A Delsarte–Yudin test of 13 mutually unbiased bases in dimension 13 as a ground state of −r on ℂP¹²

N = 169 pure states of a system with 13 levels act as classical particles. Unit vectors x and y have the distance r = √(1 − |⟨x,y⟩|²). The energy E sums −r over all 14196 pairs, and E₀ is its minimum. The candidate is 13 of the 14 mutually unbiased bases that are known to exist here.

Bounds are rounded outwards (lower ones down, upper ones up). Unlike other decimals, differences from a bound (also as percentages) use its printed value.

A vector is orthogonal to the 12 others of its basis, and has squared overlap 1/13 with the 156 in other bases.

With t = |⟨x,y⟩|², a pair has f(t) = −(1 − t)^(1/2). The zonal polynomials of ℂP¹² are P₁ = (13t − 1)/12, P₂ = (105t² − 28t + 1)/78, P₃ = (680t³ − 360t² + 45t − 1)/364, … Decimals are calculated from unrounded values, and then rounded.
t | partners n | f | P₁ | P₂ | P₃
0 | 12 | −1 | −1/12 | 1/78 | −1/364
1/13 | 156 | −0.96076892 | 0 | −15/2197 | 352/199927
So E/N = ½ Σ n f = −80.939976. The candidate's structure factors S_k = 1 + Σ n P_k are S₁ = 0, S₂ = 15/169, S₃ = 2728/2197, so it's a 1-design. Any configuration's S_k are sums of squares, and for h = Σ c_k P_k,
2E/N = 169c₀ − h(1) + Σ n (f − h) + Σ_(k≥1) c_k S_k.
A bound needs h ≤ f and c₁, c₂, … ≥ 0.

Interpolating f at its own 0, 1/13, 1/13 gives Newton coefficients −1, 0.510004, 0.13536246, and h = −0.96008238 + 0.49448138 P₁ + 0.10055497 P₂. It proves E₀/N ≥ −80.94444, and misses the candidate by (c₂S₂)/2 ≈ 0.00446.

With S₁ = 0 the 168 partners have the mean t = 1/14, so Jensen's inequality suggests a tangent there. At t = 1/14, f = −0.96362411 and f′ = 0.51887452, so the tangent is h = −0.96077315 + 0.4789611 P₁. The slack f − h = (t − 1/14)² f⁽²⁾(ξ)/2 is nonnegative, like every derivative of f. Hence E₀/N ≥ (169c₀ − h(1))/2 ≈ (169 × (−0.96077315) − (−0.4818121))/2, and
−80.94443 ≤ E₀/N ≤ −80.93997.

These bounds differ by 0.00446, which is 1.5% of the 0.300 saved over random positions. Of the slack, 92.6% comes from t = 0 and 7.4% from t = 1/13.